Thermal correlation of the spin-½ Ising antiferromagnet in a tilted field on the Lieb lattice at T = 5

The infinite Lieb lattice has sites A, B and C in each cell (x,y). The bonds are A–B, A–B(−1,0), A–C, A–C(0,−1) and their translates, where a bare letter means cell 0. Each site has Pauli matrices X, Y, Z, and H is the sum of ZᵢZⱼ over bonds and −2 Xᵢ − Zᵢ over sites. Bound ⟨Z₁Z₂⟩, where spin 1 is on A and spin 2 is on B, in any equilibrium state at temperature T = 5 that has all of H's symmetries.

Bounds are rounded outwards (lower ones down, upper ones up), unless marked "about". Gaps come from the printed numbers.

In equilibrium no local operator a can lower the free energy, which gives the energy–entropy balance ⟨a†[H,a]⟩/T ≥ ⟨a†a⟩ ln(⟨a†a⟩/⟨aa†⟩). The right side is convex, and so at least its tangent (1 + t)⟨a†a⟩ − c⟨aa†⟩ whenever c ≥ eᵗ.

Number the nearby sites 3 = B(−1,0), 4 = C, 5 = C(0,−1), 6 = A(1,0). Then [H, X₁] = 2iY₁Z₂ + 2iY₁Z₃ + 2iY₁Z₄ + 2iY₁Z₅ − 2iY₁ and [H, Z₁] = 4iY₁, and so on. Symmetry, with complex conjugation, reduces the averages needed below to m₁ = ⟨Z₁Z₂⟩, m₂ = ⟨Z₂⟩, m₃ = ⟨Z₁⟩, m₄ = ⟨X₂⟩, m₅ = ⟨X₁⟩, m₆ = ⟨X₁Z₂⟩, m₇ = ⟨Z₁X₂⟩, m₈ = ⟨Z₁Z₂Z₆⟩, m₉ = ⟨Z₁Z₆⟩, m₁₀ = ⟨Z₁Z₂Z₃⟩, m₁₁ = ⟨Z₁Z₂Z₄⟩, m₁₂ = ⟨Z₂Z₃⟩ and m₁₃ = ⟨Z₂Z₄⟩. Each inequality is scaled to whole numbers.

For a lower bound:
a = X₁X₂ + iX₁Y₂ + iY₁X₂ − Y₁Y₂ has ⟨a†a⟩ = 4 + 4m₁ − 4m₂ − 4m₃, ⟨aa†⟩ = 4 + 4m₁ + 4m₂ + 4m₃ and ⟨a†[H,a]⟩ = −16 − 48m₁ + 40m₂ + 24m₃ + 8m₄ + 8m₅ − 8m₆ − 8m₇ + 8m₈ − 8m₉ + 8m₁₀ + 16m₁₁ − 8m₁₂ − 16m₁₃, and with t = −1/4, c = 11/14 gives −107 − 331m₁ + 495m₂ + 383m₃ + 56m₄ + 56m₅ − 56m₆ − 56m₇ + 56m₈ − 56m₉ + 56m₁₀ + 112m₁₁ − 56m₁₂ − 112m₁₃ ≥ 0.
a = X₂ + iY₂ + Z₁X₂ + iZ₁Y₂ has ⟨a†a⟩ = 4 − 4m₁ − 4m₂ + 4m₃, ⟨aa†⟩ = 4 + 4m₁ + 4m₂ + 4m₃ and ⟨a†[H,a]⟩ = −8m₁ + 8m₃ + 8m₄ + 8m₅ − 8m₆ + 8m₇ − 8m₈ + 8m₉, and with t = 1/2, c = 5/3 gives 5 + 83m₁ + 95m₂ + 17m₃ + 12m₄ + 12m₅ − 12m₆ + 12m₇ − 12m₈ + 12m₉ ≥ 0.
a = X₁ + iY₁ + iY₁Z₂ + Z₁ has ⟨a†a⟩ = 4 − 2m₁ + 2m₂ − 2m₃ + 2m₅ + 2m₆, ⟨aa†⟩ = 4 + 2m₁ + 2m₂ + 2m₃ − 2m₅ − 2m₆ and ⟨a†[H,a]⟩ = 8 − 20m₁ + 20m₂ − 2m₃ + 4m₄ + 10m₅ + 16m₆ − 4m₁₀ − 8m₁₁ + 4m₁₂ + 8m₁₃, and with t = 1, c = 11/4 gives 46 + 55m₁ + 55m₂ + 91m₃ + 8m₄ − 75m₅ − 63m₆ − 8m₁₀ − 16m₁₁ + 8m₁₂ + 16m₁₃ ≥ 0.
a = X₂ − iY₂ − Z₁X₂ + iZ₁Y₂ has ⟨a†a⟩ = 4 − 4m₁ + 4m₂ − 4m₃, ⟨aa†⟩ = 4 + 4m₁ − 4m₂ − 4m₃ and ⟨a†[H,a]⟩ = 16 − 24m₁ + 16m₂ − 24m₃ + 8m₄ + 8m₅ + 8m₆ − 8m₇ + 8m₈ + 8m₉, and with t = 3/2, c = 9/2 gives 14 + 29m₁ − 31m₂ − 16m₃ + 2m₄ + 2m₅ + 2m₆ − 2m₇ + 2m₈ + 2m₉ ≥ 0.
Stationarity, ⟨[H, Y₁]⟩ = 0, gives 2m₃ − m₅ + 4m₆ = 0.
Added with weights 1, 24, 6, 100, 134, these make 1689 + 4891m₁ + 5m₂ + 5m₃ + 592m₄ − 40m₅ + 14m₆ + 32m₇ − 32m₈ + 432m₉ + 8m₁₀ + 16m₁₁ − 8m₁₂ − 16m₁₃ ≥ 0. As no m exceeds 1 in size, m₁ ≥ −2889/4891, about −0.591.

For an upper bound:
a = X₂ has ⟨a†a⟩ = 1, ⟨aa†⟩ = 1 and ⟨a†[H,a]⟩ = −4m₁ + 2m₂, and with t = 0, c = 1 gives −2m₁ + m₂ ≥ 0.
a = X₁ has ⟨a†a⟩ = 1, ⟨aa†⟩ = 1 and ⟨a†[H,a]⟩ = −8m₁ + 2m₃, and with t = 0, c = 1 gives −4m₁ + m₃ ≥ 0.
a = X₁ − iY₁ + Z₁ has ⟨a†a⟩ = 3 + 2m₃ − 2m₅, ⟨aa†⟩ = 3 − 2m₃ + 2m₅ and ⟨a†[H,a]⟩ = −4 − 16m₁ − 16m₂ + 6m₅ + 8m₆, and with t = −1/8, c = 23/26 gives −401 − 1664m₁ − 1664m₂ − 1830m₃ + 2454m₅ + 832m₆ ≥ 0.
a = X₁ − iY₁ − Z₁ has ⟨a†a⟩ = 3 + 2m₃ + 2m₅, ⟨aa†⟩ = 3 − 2m₃ − 2m₅ and ⟨a†[H,a]⟩ = 12 − 16m₁ − 16m₂ + 8m₃ + 10m₅ − 8m₆, and with t = 1, c = 11/4 gives 93 − 64m₁ − 64m₂ − 158m₃ − 150m₅ − 32m₆ ≥ 0.
Added with weights 2559, 4168, 1, 15, these make 994 − 24414m₁ − 65m₂ − 32m₃ + 204m₅ + 352m₆ ≥ 0. As no m exceeds 1 in size, m₁ ≤ 549/8138, about 0.067.

Imposing this for every a on k connected sites, at 12 equally spaced t up to ±1.375, with stationarity and positive density matrices on k + 1 sites, is a semidefinite program. Gaps are relative to the size of the last interval's midpoint, −0.176.
k | shapes of k sites | unknown averages | m₁ ≥ | m₁ ≤ | gap | time
1 | 2 | 9 | −0.970 | 0.015 | 560% | 0.1 s
2 | 1 | 51 | −0.345 | −0.075 | 153% | 0.2 s
3 | 3 | 237 | −0.225 | −0.127 | 56% | 9 s

At k = 3, the range is [−0.725, 0.734] without the balance inequalities, [−0.530, −0.125] with only the negative t, [−0.230, −0.103] with only the positive t, and [−0.229, −0.124] with four t up to ±1.125. Leaving out stationarity gives [−0.250, −0.108]. At other temperatures, with the t spaced to suit, it is [−0.051, −0.045] at T = 20, [−0.104, −0.080] at T = 10, [−0.435, −0.163] at T = 5/2 and [−0.550, −0.239] at T = 5/4.